Lower bounds from smaller clusters, for charges (+2, +2, −1, −2) of masses (1, 1, 1, 1) in a plane

Four point charges move in a continuous plane, with H = Σ pᵢ²/2mᵢ + Σᵢ<ⱼ qᵢqⱼ/rᵢⱼ and ħ = 1. Particles 1 to 4 have charges +2, +2, −1, −2 and masses 1, 1, 1, 1. E is the bottom of the spectrum, at zero total momentum, with identical particles symmetric in space. Labels such as 13 name groups of particles. Bound E by splitting H.

Bounds are rounded outwards (lower ones down, upper ones up). Gaps, and percentages of them, come from the printed numbers.

If H is split into pieces, E is at least the sum of their ground energies. An attraction −g/r with kinetic energy νk²/2, where the momentum k is conjugate to the separation, has the ground energy −2g²/ν. An isolated pair has ν = 1/mᵢ + 1/mⱼ:
attracting pairs | g | ν | energy alone
13, 23 | 2 | 2 | −4
14, 24 | 4 | 2 | −16

Drop the repulsions (12, 34) and divide each particle's kinetic energy equally among its attractions. Rounded down, the pairs get ν₁₃ = ν₁₄ = ν₂₃ = ν₂₄ = 1, so E ≥ −2[2 × 4/1 + 2 × 16/1] = −80.000. Better, particle 1 gives 0.17 to 13 and 0.83 to 14; 2 gives 0.17 to 23 and 0.83 to 24; 3 gives 0.5 to 13 and 0.5 to 23; 4 gives 0.5 to 14 and 0.5 to 24. Then ν₁₃ = ν₂₃ = 0.67; ν₁₄ = ν₂₄ = 1.33, and E ≥ −2[2 × 4/0.67 + 2 × 16/1.33] ≥ −72.001.

At zero total momentum p₁ can be eliminated, and any combination Σcₙpₙ with cⱼ − cᵢ = 1 (and c₁ = 0) is conjugate to the separation of i and j. A semidefinite program picks
k₁₃ = 0.407p₂ + p₃ + 0.292p₄, ν₁₃ = 1.119
k₁₄ = 0.688p₂ + 0.495p₃ + p₄, ν₁₄ = 1.72
k₂₃ = −0.407p₂ + 0.593p₃ − 0.114p₄, ν₂₃ = 1.119
k₂₄ = −0.688p₂ − 0.193p₃ + 0.312p₄, ν₂₄ = 1.72
To three decimals, Σνk² is 1.999p₂² + 1.998p₃² + 1.997p₄² + 1.999p₂·p₃ + 1.998p₂·p₄ + 1.998p₃·p₄, and twice the kinetic energy is 2p₂² + 2p₃² + 2p₄² + 2p₂·p₃ + 2p₂·p₄ + 2p₃·p₄. Unrounded, the latter minus the former is positive semidefinite. So E ≥ −2[2 × 4/1.119 + 2 × 16/1.72] ≥ −51.508.

A triple can also keep part of a repulsion. Each takes a positive part of the kinetic form, which fixes its three ν (rounded here, with their shares of the isolated values; the rest of each is spent in triples that lack that pair). Its energy is at least inf (hφ)/φ for its Hamiltonian h and any φ > 0 (Barta). Here log φ is a polynomial of 255 terms in compactified distances, and Bernstein expansions verify the infimum. With optimized shares:
134 (and likewise 234): potential −1.54/r₁₃ − 0.72/r₁₄ + 1/r₃₄, with ν₁₃ = 1.1721 (59%), ν₁₄ = 0.4172 (21%), ν₃₄ = 0.2962 (15%). Its pair 13 alone would have −4.047, and the triple is above −4.1849.
123: potential −0.46/r₁₃ − 0.46/r₂₃ + 0.32/r₁₂, with ν₁₃ = 0.4237 (21%), ν₂₃ = 0.4237 (21%), ν₁₂ = 0.0325 (1.6%). Its pair 13 alone would have −0.9988, and the triple is above −1.5504.
124: potential −3.28/r₁₄ − 3.28/r₂₄ + 3.68/r₁₂, with ν₁₄ = 1.555 (78%), ν₂₄ = 1.555 (78%), ν₁₂ = 0.872 (44%). Its pair 14 alone would have −13.84, and the triple is above −15.0090.
So E ≥ −2 × 4.1849 − 1.5504 − 15.0090 ≥ −24.930.

From above, 200 correlated Gaussians give E ≤ −22.325, in ball arithmetic. Relative to that energy:
pieces | E ≥ | gap | seconds
pairs, equal shares | −80.000 | 258% | –
pairs, tuned shares | −72.001 | 223% | –
pairs, mixed momenta | −51.508 | 131% | 0.02
triples | −24.930 | 12% | 150
Thus −24.930 ≤ E ≤ −22.325, from the row for triples. Triples close 91% of the gap that pairs leave.

The rest is uncertified. The triples' own trial energies add up to −24.611, so up to about 12% of their gap comes from bounding them, and the rest from the splitting. With the repulsions dropped, the best triples would give about −49.8. In the Gaussian state the repulsion is 10.6 (12) and 5.28 (34), or 54% of the pairs' gap of 29.183. Each triple's mean in that state exceeds its bound. The last column is the loss, relative to |E|, of the best splitting without that triple and its copies.
triple | mean | excess, over all copies | loss without it
134 (×2) | −3.3811 | 1.6076 | 27%
123 | −1.2472 | 0.3032 | 0.52%
124 | −14.3163 | 0.6927 | 52%

The relaxations' optimal ⟨1/r⟩, beside the Gaussian state's:
pairs | coupling | pairs' optimum | triples' optimum | Gaussians
12 | +4 | dropped | 2.3 | 2.66
13, 23 | −2 | 7.15 | 4.1 | 3.40
14, 24 | −4 | 9.30 | 5.8 | 5.87
34 | +2 | dropped | 2.3 | 2.64